Kerr modes with frequency doubling on a triangle with a tail

The a are boson annihilation operators, with no limit on the numbers n = a†a. Enclose the lowest eigenvalue E₀ of
  (a) H = −8a₁†a₁ − 8a₃†a₃ + 3a₁†²a₁² + a₂†²a₂² + a₃†²a₃² + a₄†²a₄² − (6a₁ + 6a₃ + 2a₂†²a₁ + a₃†²a₁ + 2a₃†²a₂ + 2a₄†²a₃ + h.c.)
  (b) H = a₁†a₁ + a₂†a₂ + a₃†a₃ + 6a₄†a₄ + 3a₁†²a₁² + 2a₂†²a₂² + a₃†²a₃² + 3a₄†²a₄² − (8a₁ + 12a₂ + 12a₃ + 8a₄ + 3a₂†²a₁ + 3a₃†²a₁ + 2a₃†²a₂ + 2a₄†²a₃ + h.c.)
  (c) H = 2a₁†²a₁² + 2a₂†²a₂² + 3a₃†²a₃² + 3a₄†²a₄² − (3a₁ + 3a₂ + 2a₃ + 6a₄ + a₂†²a₁ + a₃†²a₁ + 2a₃†²a₂ + 2a₄†²a₃ + h.c.)
  (d) H = 6a₁†a₁ + 6a₂†a₂ + 6a₃†a₃ + 3a₁†²a₁² + 2a₂†²a₂² + a₃†²a₃² + 3a₄†²a₄² − (12a₁ + 12a₂ + 6a₃ + 12a₄ + a₂†²a₁ + a₃†²a₁ + 2a₃†²a₂ + a₄†²a₃ + h.c.)

Bounds are rounded outwards (lower ones down, upper ones up). Percentages come from the rounded numbers as printed.

(a) With |A|² = A†A, put each term that changes the n's into a square:
  (1/2)|4a₁ − a₂²|² = 8a₁†a₁ + (1/2)a₂†²a₂² − (2a₂†²a₁ + h.c.)
  (1/6)|6a₁ − a₃²|² = 6a₁†a₁ + (1/6)a₃†²a₃² − (a₃†²a₁ + h.c.)
  (1/3)|6a₂ − a₃²|² = 12a₂†a₂ + (1/3)a₃†²a₃² − (2a₃†²a₂ + h.c.)
  |2a₃ − a₄²|² = 4a₃†a₃ + a₄†²a₄² − (2a₄†²a₃ + h.c.)
  3|−2 + a₁|² = 12 + 3a₁†a₁ − (6a₁ + h.c.)
  (3/2)|−4 + a₃|² = 24 + (3/2)a₃†a₃ − (6a₃ + h.c.)
Since a†²a² = n(n − 1), what is left is −36 and a function of each whole number n:
  3n₁(n₁ − 1) − 25n₁ ≥ −65, at n₁ = 5
  (1/2)n₂(n₂ − 1) − 12n₂ ≥ −78, at n₂ = 12
  (1/2)n₃(n₃ − 1) − (27/2)n₃ ≥ −98, at n₃ = 14
  nothing on site 4
The squares are nonnegative, so adding all this gives E₀ ≥ −277.

For an upper bound, take coherent states with α = (2, 3, 4, 3), which replace each a and a† by its α. Then ⟨H⟩ = −8·4 − 8·16 + 3·16 + 81 + 256 + 81 − 12·2 − 12·4 − 4·18 − 2·32 − 4·48 − 4·36 = −238.

Hence −277 ≤ E₀ ≤ −238, a gap of 16% of the trial energy's depth below the vacuum (at 0).

(b) Take
  |3a₁ − a₂²|² = 9a₁†a₁ + a₂†²a₂² − (3a₂†²a₁ + h.c.)
  (1/2)|6a₁ − a₃²|² = 18a₁†a₁ + (1/2)a₃†²a₃² − (3a₃†²a₁ + h.c.)
  (1/3)|6a₂ − a₃²|² = 12a₂†a₂ + (1/3)a₃†²a₃² − (2a₃†²a₂ + h.c.)
  (1/3)|2a₃ − 3a₄²|² = (4/3)a₃†a₃ + 3a₄†²a₄² − (2a₄†²a₃ + h.c.)
  4|−2 + a₁|² = 16 + 4a₁†a₁ − (8a₁ + h.c.)
  4|−3 + a₂|² = 36 + 4a₂†a₂ − (12a₂ + h.c.)
  (6/7)|−7 + 2a₃|² = 42 + (24/7)a₃†a₃ − (12a₃ + h.c.)
  (2/3)|−4 + 3a₄|² = 32/3 + 6a₄†a₄ − (8a₄ + h.c.)
What is left is −314/3 and
  3n₁(n₁ − 1) − 30n₁ ≥ −90, at n₁ = 5
  n₂(n₂ − 1) − 15n₂ ≥ −64, at n₂ = 8
  (1/6)n₃(n₃ − 1) − (79/21)n₃ ≥ −162/7, at n₃ = 12
  nothing on site 4
So E₀ ≥ −5918/21 ≥ −281.8096.

For an upper bound, take coherent states with α = (2.2, 2.6, 3.8, 1.6). Then ⟨H⟩ = 4.84 + 6.76 + 14.44 + 6·2.56 + 3·23.4256 + 2·45.6976 + 208.5136 + 3·6.5536 − 16·2.2 − 24·2.6 − 24·3.8 − 16·1.6 − 6·14.872 − 6·31.768 − 4·37.544 − 4·9.728 = −252.0816.

Hence −281.8096 ≤ E₀ ≤ −252.0816, a gap of 12% of the trial energy's depth below the vacuum (at 0).

(c) Take
  (1/20)|5a₁ − 4a₂²|² = (5/4)a₁†a₁ + (4/5)a₂†²a₂² − (a₂†²a₁ + h.c.)
  (1/6)|3a₁ − 2a₃²|² = (3/2)a₁†a₁ + (2/3)a₃†²a₃² − (a₃†²a₁ + h.c.)
  (1/6)|4a₂ − 3a₃²|² = (8/3)a₂†a₂ + (3/2)a₃†²a₃² − (2a₃†²a₂ + h.c.)
  2|a₃ − a₄²|² = 2a₃†a₃ + 2a₄†²a₄² − (2a₄†²a₃ + h.c.)
  (1/2)|−3 + 2a₁|² = 9/2 + 2a₁†a₁ − (3a₁ + h.c.)
  (1/2)|−3 + 2a₂|² = 9/2 + 2a₂†a₂ − (3a₂ + h.c.)
  (1/3)|−3 + 2a₃|² = 3 + (4/3)a₃†a₃ − (2a₃ + h.c.)
  |−3 + 2a₄|² = 9 + 4a₄†a₄ − (6a₄ + h.c.)
What is left is −21 and
  2n₁(n₁ − 1) − (19/4)n₁ ≥ −11/2, at n₁ = 2
  (6/5)n₂(n₂ − 1) − (14/3)n₂ ≥ −104/15, at n₂ = 2
  (5/6)n₃(n₃ − 1) − (10/3)n₃ ≥ −5, at n₃ = 2
  n₄(n₄ − 1) − 4n₄ ≥ −6, at n₄ = 2
So E₀ ≥ −1333/30 ≥ −44.4334.

For an upper bound, take coherent states with α = (1.2, 1.4, 1.4, 1.4). Then ⟨H⟩ = 2·2.0736 + 2·3.8416 + 3·3.8416 + 3·3.8416 − 6·1.2 − 6·1.4 − 4·1.4 − 12·1.4 − 2·2.352 − 2·2.352 − 4·2.744 − 4·2.744 = −34.48.

Hence −44.4334 ≤ E₀ ≤ −34.48, a gap of 29% of the trial energy's depth below the vacuum (at 0).

(d) Take
  (1/2)|2a₁ − a₂²|² = 2a₁†a₁ + (1/2)a₂†²a₂² − (a₂†²a₁ + h.c.)
  (1/3)|3a₁ − a₃²|² = 3a₁†a₁ + (1/3)a₃†²a₃² − (a₃†²a₁ + h.c.)
  (2/3)|3a₂ − a₃²|² = 6a₂†a₂ + (2/3)a₃†²a₃² − (2a₃†²a₂ + h.c.)
  |a₃ − a₄²|² = a₃†a₃ + a₄†²a₄² − (a₄†²a₃ + h.c.)
  2|−3 + 2a₁|² = 18 + 8a₁†a₁ − (12a₁ + h.c.)
  (4/5)|−5 + 3a₂|² = 20 + (36/5)a₂†a₂ − (12a₂ + h.c.)
  (3/10)|−5 + 4a₃|² = 15/2 + (24/5)a₃†a₃ − (6a₃ + h.c.)
  2|−3 + 2a₄|² = 18 + 8a₄†a₄ − (12a₄ + h.c.)
What is left is −127/2 and
  3n₁(n₁ − 1) − 7n₁ ≥ −8, at n₁ = 2
  (3/2)n₂(n₂ − 1) − (36/5)n₂ ≥ −63/5, at n₂ = 3
  (1/5)n₃ ≥ 0, at n₃ = 0
  2n₄(n₄ − 1) − 8n₄ ≥ −12, at n₄ = 2
So E₀ ≥ −961/10 = −96.1.

For an upper bound, take coherent states with α = (1.2, 1.4, 1.8, 1.4). Then ⟨H⟩ = 6·1.44 + 6·1.96 + 6·3.24 + 3·2.0736 + 2·3.8416 + 10.4976 + 3·3.8416 − 24·1.2 − 24·1.4 − 12·1.8 − 24·1.4 − 2·2.352 − 2·3.888 − 4·4.536 − 2·3.528 = −79.5136.

Hence −96.1 ≤ E₀ ≤ −79.5136, a gap of 21% of the trial energy's depth below the vacuum (at 0).